Two-electron density-matrix bounds for singlet MnC⁺, (10e, 10o)

The bond length is set to 1.51 Å. H is the Coulomb Hamiltonian of 10 electrons in the 10 natural orbitals of a ¹A₂ CASSCF/cc-pVTZ solution, with 10 inner orbitals (6 a₁, 2 b₁, 2 b₂) kept full. This finite model is defined by its integrals in double precision, and its lower bounds say nothing about the continuum.

Orbitals (C2v labels; main atomic weights; outer means beyond the valence shells):
1 (a₁): σ; C 2s 81%, Mn 3d 12%
2 (a₁): σ; Mn 3d 58%, C 2p 29%
3 (b₁), 4 (b₂): π; Mn 3d 61%, C 2p 38%
5 (a₁), 6 (a₂): Mn 3dδ
7 (b₁), 8 (b₂): π*; C 2p 58%, Mn 3d 39%
9 (a₁): σ*; C 2p 67%, Mn 3d 29%
10 (a₁): partly outer σ

The determinant Φ with occupations |2222200000⟩ lies at −1187.0210 hartree. E is H's lowest singlet eigenvalue, in millihartree (mEh) from there, and −E will be called the correlation energy. How closely does each positivity condition bound E, and what does it forbid?

Energy bounds are rounded outwards (lower ones down, upper ones up). The gaps and percentages that follow come from the printed numbers.

⟨H⟩ is linear in the one- and two-electron density matrices (the moments), so its minimum under conditions that every state obeys is a lower bound, here certified in interval arithmetic. The minimizing moments are called the optimum. With annihilators a, occupations n = a†a and their total N, ⟨B†B⟩ ≥ 0 for any linear combination B of monomials aa (D), a†a† (Q) or a†a (G). For aaa (T1) or a†aa (T2), the three-electron terms cancel in ⟨B†B + BB†⟩ ≥ 0. The moments are spin-invariant, and obey the sum rules ⟨X(N − 10)⟩ = ⟨XS_z⟩ = 0 for X = 1 or a†a. So the 10 electrons form 15 singlet and 30 triplet pairs, as do the 10 holes. The 755 distinct moments fill blocks of these sizes.
operators | A₁ | A₂ | B₁ | B₂
D, Q, spin 0 | 22 | 9 | 12 | 12
D, Q, spin 1 | 12 | 9 | 12 | 12
G, spin 0 | 34 | 18 | 24 | 24
G, spin 1 | 34 | 18 | 24 | 24
T1, spin 1/2 | 93 | 73 | 82 | 82
T1, spin 3/2 | 24 | 32 | 32 | 32
T2, spin 1/2 | 284 | 220 | 248 | 248
T2, spin 3/2 | 117 | 105 | 114 | 114

Full CI (4,788 ¹A₂ functions) gives a state Ψ with the leading weights |2222110000⟩ 0.824, |2211111100⟩ 0.024, |2202112000⟩ 0.023, |2220110200⟩ 0.023, |2112111010⟩ 0.021, |2121110110⟩ 0.021 and occupations 1.976, 1.881, 1.873, 1.873, 1.001, 1.001, 0.131, 0.131, 0.120, 0.014. By symmetry Φ has no weight in it, so the correlation energy here includes a change of configuration. Another singlet has practically the same energy, so an optimum may resemble a mixture of states more than Ψ. Ψ proves E ≤ −313.90 and is numerically exact, so a lower bound's gap to that is its own slack.

In the ladder, Pauli caps each spin orbital at one electron. An eigenvalue is the least value of a condition's mean square over B with coefficients of norm 1, and the last column has those below −10⁻⁵ of the next two conditions, at each optimum.
conditions | E ≥ | gap | gap over −E | seconds | eigenvalues
D | −8506 | 8192.1 | 2610% | 0.3 | Q −4.0, G −20
D+Pauli | −6996 | 6682.1 | 2129% | 0.3 | Q −1.0, G −7.3
DQ | −4972 | 4658.1 | 1484% | 0.3 | G −4.0, T1 −0.50
DG | −401.3 | 87.4 | 28% | 0.4 | Q −0.29, T1 −0.29
DQG | −364.0 | 50.1 | 16% | 0.5 | T1 −0.051, T2 −0.087
DQG+T1 | −343.4 | 29.5 | 9.4% | 1.4 | T2 −0.028
DQG+T2 | −318.96 | 5.06 | 1.6% | 9.7 | –
DQG+T1+T2 | −318.96 | 5.06 | 1.6% | 12 | –

D alone lets orbital 2 [σ] hold 4.21 electrons, and Pauli closes 18% of the D gap.

The D+Pauli optimum violates Q, for example on orbitals 2 [σ] and 7 [π*]. For B = a†₂↑a†₇↑, B†B = (1−n₂↑)(1−n₇↑) = 1 − n₂↑ − n₇↑ + n₂↑n₇↑ has the mean 0.046 in Ψ, but −0.531 in that optimum. In all, Q closes 30% of the D+Pauli gap. Imposing this inequality alone gains next to nothing. All of Q on these 2 orbitals gives E ≥ −6985, or 0.5% of the gain from Q.

The DQ optimum violates G, for example on orbitals 1, 2 [σ] and 9 [σ*]. Take B₁ = a†₂↑a₁↑ and B₂ = a†₂↑a₉↑.
rounded mean of | Ψ | DQ
B₁†B₁ = n₁↑(1−n₂↑) = n₁↑ − n₁↑n₂↑ | 0.058 | −0.058
B₂†B₂ = (1−n₂↑)n₉↑ = n₉↑ − n₂↑n₉↑ | 0.053 | −0.123
B₁†B₂ = (1 − n₂↑)a†₁↑a₉↑ | −0.001 | −0.589
The last column's −0.123 for B₂ is already impossible, and the cross term makes it worse. For B = B₁ + B₂, ⟨B†B⟩ = −0.058 − 0.123 − 2×0.589 = −1.359, against 0.109 in Ψ. In all, G closes 99% of the DQ gap. Imposing this 2×2 block alone gains next to nothing. All of G on these 3 orbitals gives E ≥ −4957, or 0.3% of the gain from G.

The DG optimum violates Q, for example on orbitals 3 [π] and 5, 6 [Mn 3dδ]. Take B₁ = a†₆↑a†₆↓, B₂ = a†₅↑a†₅↓ and B₃ = a†₃↑a†₃↓.
rounded mean of | Ψ | DG
B₁†B₁ = (1−n₆↑)(1−n₆↓) = 1 − n₆↑ − n₆↓ + n₆↑n₆↓ | 0.001 | 0.248
B₂†B₂ = (1−n₅↑)(1−n₅↓) = 1 − n₅↑ − n₅↓ + n₅↑n₅↓ | 0.001 | 0.248
B₃†B₃ = (1−n₃↑)(1−n₃↓) = 1 − n₃↑ − n₃↓ + n₃↑n₃↓ | 0.034 | 0.034
B₁†B₂ = a₆↓a₆↑a†₅↑a†₅↓ = a†₅↑a†₅↓a₆↓a₆↑ | −0.001 | −0.145
B₁†B₃ = a₆↓a₆↑a†₃↑a†₃↓ = a†₃↑a†₃↓a₆↓a₆↑ | 0.000 | −0.124
B₂†B₃ = a₅↓a₅↑a†₃↑a†₃↓ = a†₃↑a†₃↓a₅↓a₅↑ | 0.000 | −0.124
For B = B₁ + B₂ + B₃, the last column gives ⟨B†B⟩ = 0.248 + 0.248 + 0.034 − 2×0.145 − 2×0.124 − 2×0.124 = −0.256, against 0.034 in Ψ. In all, Q closes 43% of the DG gap. Imposing this 3×3 block alone gives E ≥ −400.2, or 2.9% of the gain from Q. All of Q on these 3 orbitals gives E ≥ −399.8, or 4.0% of that gain.

The DQG optimum violates T1, for example on orbitals 4 [π], 5, 6 [Mn 3dδ] and 7, 8 [π*]. Take B₁ = a₆↑a₅↑a₄↑ and B₂ = a₈↑a₇↑a₄↑ (braces are anticommutators).
rounded mean of | Ψ | DQG
{B₁†, B₁} = n₄↑n₅↑n₆↑ + (1−n₄↑)(1−n₅↑)(1−n₆↑) = 1 − n₄↑ − n₅↑ − n₆↑ + n₄↑n₅↑ + n₄↑n₆↑ + n₅↑n₆↑ | 0.001 | 0.028
{B₂†, B₂} = n₄↑n₇↑n₈↑ + (1−n₄↑)(1−n₇↑)(1−n₈↑) | 0.002 | 0.015
{B₁†, B₂} = [n₄↑ + (1−n₄↑)]a†₅↑a†₆↑a₈↑a₇↑ = a†₅↑a†₆↑a₈↑a₇↑ | 0.000 | −0.032
In the last column the cross term's size exceeds the Cauchy–Schwarz limit √(0.028×0.015) = 0.020. For B = B₁ + B₂, ⟨B†B + BB†⟩ = 0.028 + 0.015 − 2×0.032 = −0.021, against 0.003 in Ψ. In all, T1 closes 41% of the DQG gap. Imposing this 2×2 block alone gives E ≥ −363.8, or 1.0% of the gain from T1. All of T1 on these 5 orbitals gives E ≥ −363.2, or 3.9% of that gain.

The DQG optimum violates T2, for example on orbitals 3 [π], 6 [Mn 3dδ] and 7 [π*]. Take B₁ = a†₇↓a₇↑a₆↑ and B₂ = a†₆↓a₇↑a₃↑.
rounded mean of | Ψ | DQG
{B₁†, B₁} = n₆↑n₇↑(1−n₇↓) + (1−n₆↑)(1−n₇↑)n₇↓ = n₇↓ + n₆↑n₇↑ − n₆↑n₇↓ − n₇↑n₇↓ | 0.029 | 0.025
{B₂†, B₂} = n₃↑(1−n₆↓)n₇↑ + (1−n₃↑)n₆↓(1−n₇↑) | 0.006 | 0.000
{B₁†, B₂} = −[n₇↑ + (1−n₇↑)]a†₆↑a†₆↓a₇↓a₃↑ = −a†₆↑a†₆↓a₇↓a₃↑ | 0.000 | −0.021
In the last column B₂ has a mean square of about zero, which by Cauchy–Schwarz leaves no room for such a cross term. For B = B₁ + B₂, ⟨B†B + BB†⟩ = 0.025 + 0.000 − 2×0.021 = −0.017, against 0.035 in Ψ. In all, T2 closes 90% of the DQG gap. Imposing this 2×2 block alone gains next to nothing. All of T2 on these 3 orbitals gains next to nothing.

The DQG+T1 optimum violates T2, for example on orbitals 1, 2 [σ], 9 [σ*] and 10 [partly outer σ]. Take B₁ = a†₂↓a₉↑a₁↑ and B₂ = a†₁↓a₁₀↑a₁↑.
rounded mean of | Ψ | DQG+T1
{B₁†, B₁} = n₁↑(1−n₂↓)n₉↑ + (1−n₁↑)n₂↓(1−n₉↑) = n₂↓ − n₁↑n₂↓ + n₁↑n₉↑ − n₂↓n₉↑ | 0.0361 | 0.0482
{B₂†, B₂} = n₁↑(1−n₁↓)n₁₀↑ + (1−n₁↑)n₁↓(1−n₁₀↑) | 0.0032 | 0.0005
{B₁†, B₂} = −[n₁↑ + (1−n₁↑)]a†₁↓a†₉↑a₁₀↑a₂↓ = −a†₁↓a†₉↑a₁₀↑a₂↓ | −0.0055 | −0.0088
In the last column the cross term's size exceeds the Cauchy–Schwarz limit √(0.0482×0.0005) = 0.0049. For B = B₁ + 4B₂, ⟨B†B + BB†⟩ = 0.0482 + 16×0.0005 − 8×0.0088 = −0.0142, against 0.0433 in Ψ. In all, T2 closes 83% of the DQG+T1 gap. Imposing this 2×2 block alone gains next to nothing. All of T2 on these 4 orbitals gives E ≥ −342.4, or 4.1% of the gain from T2.

The optima's moments, here and above, are uncertified. In this selection, n with no arrow counts both spins, and S is an orbital's spin.
rounded mean of | Ψ | DQG+T1+T2 | DQG+T1 | DQG | DQ
n₁ | 1.976 | 1.974 | 1.964 | 1.955 | 1.000
n₂ | 1.881 | 1.873 | 1.839 | 1.825 | 1.000
n₃, n₄ | 1.873 | 1.864 | 1.828 | 1.810 | 1.000
n₅, n₆ | 1.001 | 1.002 | 1.026 | 1.037 | 1.000
n₇, n₈ | 0.131 | 0.139 | 0.162 | 0.169 | 1.000
n₉ | 0.120 | 0.127 | 0.147 | 0.157 | 1.000
n₁₀ | 0.014 | 0.015 | 0.017 | 0.030 | 1.000
a†₇↑a†₇↓a₃↓a₃↑ | −0.164 | −0.168 | −0.182 | −0.179 | −0.245
a†₉↑a†₉↓a₂↓a₂↑ | −0.152 | −0.157 | −0.173 | −0.185 | −0.425
a†₉↑a†₉↓a₁↓a₁↑ | −0.039 | −0.039 | −0.053 | −0.054 | 0.240
S₅·S₆ | −0.746 | −0.370 | −0.318 | −0.279 | 0.000
S₃·S₇ | −0.033 | −0.031 | −0.036 | −0.035 | 0.284

So −318.96 ≤ E ≤ −313.90.